Lower bounds from spin-reflection positivity for a ring of 12 sites in the Hubbard model

The 12 sites have one orbital each, and the 12 bonds are 1–2–…–12 and 1–12. The Hamiltonian is H = −t Σ hᵢⱼ + U Σ nᵢ↑nᵢ↓, where hᵢⱼ = Σσ (c†ᵢσ cⱼσ + h.c.) hops along a bond. Here t = 1 and U = 8, so energies are in units of t.

E(M) is the lowest energy of this finite lattice model with 12 electrons and Sᶻ = M, that is, with total spin at least M. We certify these energies and the spin gap.

Bounds are rounded outwards (lower ones down, upper ones up), unless marked ≈. Differences and percentages come from the printed numbers.

Sites 1, 3, 5, 7, 9 and 11 form one sublattice, against six in the other, and we start from half the difference, M = 0. Exchange particles and holes for the down spins, with a sign on one sublattice. A state becomes a 924×924 matrix W, indexed by the occupations a of six up electrons and b of six down holes. H acts as L(W) = TW + WT + D∘W, where T is the spinless hopping, ∘ multiplies entries, and D(a, b) = 48 − 8a·b. The cross term is minus a Gram matrix.

Replacing a Hermitian W by |W| can't raise that term and changes no other, so some lowest state has W₀ ⪰ 0 (Lieb). If W ≻ 0 and L(W) ⪰ eW, then E(0) tr(W₀W) = tr(W₀L(W)) ≥ e tr(W₀W). This matrix form of Barta's bound needs only 924×924 factorizations for 853,776 amplitudes. The one-electron levels are ±2, ±1.732 (twice), ±1 (twice) and 0 (twice). W = 1 has L(W) = 2T, so the lowest six give e ≈ 2×(−7.464) = −14.928. The best determinant found gives −2.95315 and a converged Lanczos vector −3.96256. Errors below are measured from the latter, as shares of the correlation energy between the two, 1.00941.

The matrix exp(−βT) is a projected spin-density-wave state, and multiplying its entries by exp(−gD), a Gutzwiller factor, keeps it positive. With tr W² = 1 and δ = 10⁻⁷ added to the diagonal, the largest e and the Rayleigh quotient bracket E(0) (a dash is below −100):

β | g = 0 | g = 0.05 | g = 0.1 | g = 0.2 | g = 0.3
0.1 | [−9.8, −2.0] | [−11.3, −1.5] | [−12.4, −1.0] | [−13.8, −0.5] | [−15, −0.2]
0.2 | [−5.9, −3.06] | [−8.3, −2.5] | [−10.2, −1.9] | [−12.6, −0.9] | [−13.9, −0.4]
0.3 | [−13.8, −3.13] | [−5.9, −3.13] | [−8.3, −2.5] | [−11.6, −1.3] | [−13.4, −0.6]
0.5 | [−54, −1.5] | [−12.9, −3.24] | [−5.4, −3.34] | [−9.8, −2.1] | [−12.4, −1.0]
1 | [–, 3.7] | [−42, −1.0] | [−11.4, −3.28] | [−7.3, −3.13] | [−10.8, −1.7]
2 | [–, 7.4] | [−65, 1.6] | [−24, −2.0] | [−11.0, −3.38] | [−11.3, −2.1]

The best lower bound here, at β = 0.5 and g = 0.1, errs by 142%, and the best upper bound, at β = 2 and g = 0.2, by 58%. Lanczos vectors grown from W = 1 needn't be positive, so δ is tuned for their lower bounds.

steps | least eigenvalue of W | δ | E(0) ≥ | error | E(0) ≤ | error
4 | −0.003 | 0.03 | −6.28 | 230% | −3.253 | 70%
8 | −0.01 | 0.03 | −7.48 | 348% | −3.767 | 19%
12 | −0.005 | 0.03 | −8.59 | 458% | −3.904 | 5.8%
16 | −0.002 | 0.01 | −7.91 | 391% | −3.949 | 1.3%
24 | −3×10⁻⁴ | 0.003 | −6.12 | 214% | −3.96213 | 0.043%
32 | −8×10⁻⁵ | 3×10⁻⁴ | −4.71 | 74% | −3.96255 | 0.00099%

After 100 Lanczos steps, W's eigenvalues begin 0.362, 0.362, 0.176, 0.176 and 0.156. With δ = 10⁻⁹ it proves −3.96257 ≤ E(0) ≤ −3.96256, in 13 s. Other sectors go the same way.

M | size of W | free electrons | E(M) ≥ | E(M) ≤ | E(M) − E(M − 1)
0 | 924 | −14.928 | −3.9626 | −3.9625 | –
1 | 792 | −14.928 | −3.7963 | −3.7962 | [0.1662, 0.1664]
2 | 495 | −12.928 | −3.3431 | −3.3430 | [0.4531, 0.4533]
3 | 220 | −10.928 | −2.6719 | −2.6718 | [0.6711, 0.6713]
4 | 66 | −7.464 | −1.8516 | −1.8515 | [0.8202, 0.8204]
5 | 12 | −4.000 | −0.9443 | −0.9442 | [0.9072, 0.9074]
6 | 1 | 0.000 | 0.0000 | 0.0000 | [0.9442, 0.9443]

So the ground state is a singlet, and the lowest state of higher spin is 0.1662 to 0.1664 above it, against 0.000 for free electrons.